Diamagnetism and the Landau bound combined

(a) A particle in the plane has H = Π² + V, where Π = p − A and ħ = 2m = 1. The field curl A is B = 2, and V = r² − r. Enclose its lowest energy E₀ over all angular momenta.
(b) As in (a), with V = 2r² − r.
(c) As in (a), with V = 3r² − r.

Bounds are rounded outwards (lower ones down, upper ones up). Gaps and percentages come from the rounded numbers as printed.

(a) As [Π₁, Π₂] = iB, Π² − B is a square. By the diamagnetic inequality also Π² ≥ div W − W² for any radial field W, with div W = W′ + W/r. Mixing them in shares θ and 1 − θ gives H ≥ U = V + θB + (1 − θ)(div W − W²).

θ = 1 has U = r² − r + 2, and
  U − 7/4 = r² − r + 1/4 = (r − 1/2)² ≥ 0
so E₀ ≥ 7/4 = 1.75.

θ = 0 with W = 2r/3 has
  U = r² − r + (4/3 − 4r²/9) = 5r²/9 − r + 4/3
  U − 7/8 = 5r²/9 − r + 11/24 = (5/9)(r − 9/10)² + 1/120 ≥ 0
so E₀ ≥ 7/8 = 0.875.

θ = 9/10 with W = 2r has
  U = r² − r + (9/10)·2 + (1/10)(4 − 4r²) = 3r²/5 − r + 11/5
  U − 107/60 = 3r²/5 − r + 5/12 = (3/5)(r − 5/6)² ≥ 0
so E₀ ≥ 107/60 > 1.7833.

Upper bound. Take A azimuthal, of size r. Radial states see the potential 2r² − r. The state ψ = e^(−a²r²/2) has ⟨rⁿ⁺²⟩/⟨rⁿ⟩ = (n + 2)/(2a²) and ⟨r⟩ = √π/(2a), and kinetic energy a². So ⟨H⟩ = a² + 2/a² − √π/(2a), which has a minimum near a = 1.11, and a = 9/8 gives E₀ ≤ 81/64 + 128/81 − 4√π/9 < 2.0582.

So 1.7833 ≤ E₀ ≤ 2.0582, a gap of 13% of ⟨Π²⟩ (2.04). Numerically (uncertified) E₀ ≈ 2.05569. On the same scale the lower bounds 1.7500, 0.8750 and 1.7833 miss it by 15%, 58% and 13%, and the upper by 0.12%.

(b) θ = 1 has U = 2r² − r + 2, and
  U − 15/8 = 2r² − r + 1/8 = 2(r − 1/4)² ≥ 0
so E₀ ≥ 15/8 = 1.875.

θ = 0 with W = 5r/4 has
  U = 2r² − r + (5/2 − 25r²/16) = 7r²/16 − r + 5/2
  U − 27/14 = 7r²/16 − r + 4/7 = (7/16)(r − 8/7)² ≥ 0
so E₀ ≥ 27/14 > 1.9285.

θ = 2/3 with W = 2r has
  U = 2r² − r + (2/3)·2 + (1/3)(4 − 4r²) = 2r²/3 − r + 8/3
  U − 55/24 = 2r²/3 − r + 3/8 = (2/3)(r − 3/4)² ≥ 0
so E₀ ≥ 55/24 > 2.2916.

Upper bound. Take A azimuthal, of size r. Radial states see the potential 3r² − r. The state ψ = e^(−a²r²/2) has ⟨rⁿ⁺²⟩/⟨rⁿ⟩ = (n + 2)/(2a²) and ⟨r⟩ = √π/(2a), and kinetic energy a². So ⟨H⟩ = a² + 3/a² − √π/(2a), which has a minimum near a = 1.25, and a = 5/4 gives E₀ ≤ 25/16 + 48/25 − 2√π/5 = 1393/400 − 2√π/5 < 2.7736.

So 2.2916 ≤ E₀ ≤ 2.7736, a gap of 22% of ⟨Π²⟩ (2.20). Numerically (uncertified) E₀ ≈ 2.77274. On the same scale the lower bounds 1.8750, 1.9285 and 2.2916 miss it by 41%, 38% and 22%, and the upper by 0.039%.

(c) θ = 1 has U = 3r² − r + 2, and
  U − 23/12 = 3r² − r + 1/12 = 3(r − 1/6)² ≥ 0
so E₀ ≥ 23/12 > 1.9166.

θ = 0 with W = 3r/2 has
  U = 3r² − r + (3 − 9r²/4) = 3r²/4 − r + 3
  U − 8/3 = 3r²/4 − r + 1/3 = (3/4)(r − 2/3)² ≥ 0
so E₀ ≥ 8/3 > 2.6666.

θ = 1/2 with W = 2r has
  U = 3r² − r + (1/2)·2 + (1/2)(4 − 4r²) = r² − r + 3
  U − 11/4 = r² − r + 1/4 = (r − 1/2)² ≥ 0
so E₀ ≥ 11/4 = 2.75.

Upper bound. Take A azimuthal, of size r. Radial states see the potential 4r² − r. The state ψ = e^(−a²r²/2) has ⟨rⁿ⁺²⟩/⟨rⁿ⟩ = (n + 2)/(2a²) and ⟨r⟩ = √π/(2a), and kinetic energy a². So ⟨H⟩ = a² + 4/a² − √π/(2a), which has a minimum near a = 1.36, and a = 4/3 gives E₀ ≤ 16/9 + 9/4 − 3√π/8 = 145/36 − 3√π/8 < 3.3632.

So 2.7500 ≤ E₀ ≤ 3.3632, a gap of 26% of ⟨Π²⟩ (2.39). Numerically (uncertified) E₀ ≈ 3.36001. On the same scale the lower bounds 1.9166, 2.6666 and 2.7500 miss it by 60%, 29% and 26%, and the upper by 0.13%.